Two strictly correlated electrons in a dot of 14 squares

In the continuous plane, the density ρ is constant on unit squares, listed with their lowest corners: A (2,0) 0.2, B (3,0) 0.2, C (0,1) 0.2, D (1,1) 0.2, E (2,1) 0.2, F (3,1) 0.2, G (1,2) 0.1, H (2,2) 0.1, J (3,2) 0.1, K (2,3) 0.1, L (3,3) 0.1, M (4,3) 0.1, P (2,4) 0.1, Q (3,4) 0.1. Pairs at distance d repel with w = 1/d. V is the least mean repulsion of any plan, a joint distribution of the 2 positions with density ρ.

Bounds on V are rounded outwards (lower ones down, upper ones up). Gaps come from the printed numbers.

With ∫rρ = (5.2, 4.1) and ∫r²ρ ≈ 27.53, the mean d² of a pair is at most 2(27.53 − 43.85/2) ≈ 11.2, which would need a fixed centre of mass. As w is falling and convex in d², V ≥ 0.298.

A plan on cell centres becomes a continuous one, with the same distances, when all particles slide together across their cells. This one gives V ≤ 0.350:
probability | cells | d² | repulsion, rounded
0.1 | AK | 9 | 0.3333
0.1 | AL | 10 | 0.3162
0.1 | BG | 8 | 0.3536
0.1 | BH | 5 | 0.4472
0.2 | CF | 9 | 0.3333
0.1 | DJ | 5 | 0.4472
0.1 | DM | 13 | 0.2774
0.1 | EP | 9 | 0.3333
0.1 | EQ | 10 | 0.3162

For a lower bound, take any plan and round each coordinate up or down at random, independently and without bias, to a mesh of spacing h. That adds a variance of h²/6 on average, so if w″ ≤ κ the repulsion rises by at most κh²/6 for each pair and axis, or κh²/3 in all. Lowering 1/d to (3c² − d²)/(2c³) for d < c makes κ = 2/c³. Whatever the plan, each cell's weight goes equally to its corners, giving node occupations m. So for any potential u on the nodes, the rounded plan costs at least the mesh bound, Σmu + min(repulsion − Σu), minimized over all their configurations. For h = 1 and c = 3.1, with an optimal u rounded:
y = 0, x = 2, 3, 4: m = 0.05, 0.1, 0.05; u = 0.098, 0.115, 0.076
y = 1, x = 0, 1, 2, 3, 4: m = 0.05, 0.1, 0.15, 0.2, 0.1; u = 0.059, 0.131, 0.181, 0.198, 0.124
y = 2, x = 0, 1, 2, 3, 4: m = 0.05, 0.125, 0.15, 0.15, 0.075; u = 0.067, 0.15, 0.21, 0.214, 0.141
y = 3, x = 1, 2, 3, 4, 5: m = 0.025, 0.075, 0.1, 0.075, 0.025; u = 0.109, 0.159, 0.175, 0.104, 0.05
y = 4, x = 2, 3, 4, 5: m = 0.05, 0.1, 0.075, 0.025; u = 0.076, 0.093, 0.054, 0.012
y = 5, x = 2, 3, 4: m = 0.025, 0.05, 0.025; u = 0.002, 0.01, 0
Rounded down, Σmu is 0.2708 and the minimum is 0.0418, with particles at (3, 1) and (3, 4).

Finer meshes, with upper bounds from sliding plans across cells of side h (the best of which stands for V in gap/V), give
h | nodes | c | mesh bound | κh²/3, rounded up | V ≥ | V ≤ | gap/V | time
1 | 25 | 3.1 | 0.312 | 0.023 | 0.289 | 0.350 | 18% | 0.01 s
1/2 | 77 | 2.8 | 0.3265 | 0.0076 | 0.3189 | 0.3381 | 5.8% | 0.02 s
1/3 | 157 | 2.8 | 0.3280 | 0.0034 | 0.3246 | 0.3351 | 3.1% | 0.04 s
1/4 | 265 | 2.7 | 0.3300 | 0.0022 | 0.3278 | 0.3344 | 2.0% | 0.1 s
1/6 | 565 | 2.7 | 0.3304 | 0.0010 | 0.3294 | 0.3337 | 1.3% | 0.4 s
1/8 | 977 | 2.6 | 0.33170 | 0.00060 | 0.33110 | 0.33341 | 0.69% | 1 s

Averages over the finest plan (uncertified):
one electron in | its partner's position | distance
A, around (2.5, 0.5) | (2.9, 3.5) | 3.1
B, around (3.5, 0.5) | (1.9, 2.7) | 2.8
C, around (0.5, 1.5) | (3.3, 1.8) | 2.9
D, around (1.5, 1.5) | (4.0, 2.6) | 3.0
E, around (2.5, 1.5) | (3.2, 4.1) | 3.3
F, around (3.5, 1.5) | (0.9, 2.0) | 2.9
G, around (1.5, 2.5) | (3.6, 0.7) | 2.8
H, around (2.5, 2.5) | (2.8, 0.3) | 2.7
J, around (3.5, 2.5) | (1.1, 1.1) | 2.9
K, around (2.5, 3.5) | (2.9, 0.5) | 3.1
L, around (3.5, 3.5) | (2.0, 0.8) | 3.1
M, around (4.5, 3.5) | (1.9, 1.6) | 3.3
P, around (2.5, 4.5) | (2.9, 1.2) | 3.4
Q, around (3.5, 4.5) | (2.4, 1.4) | 3.3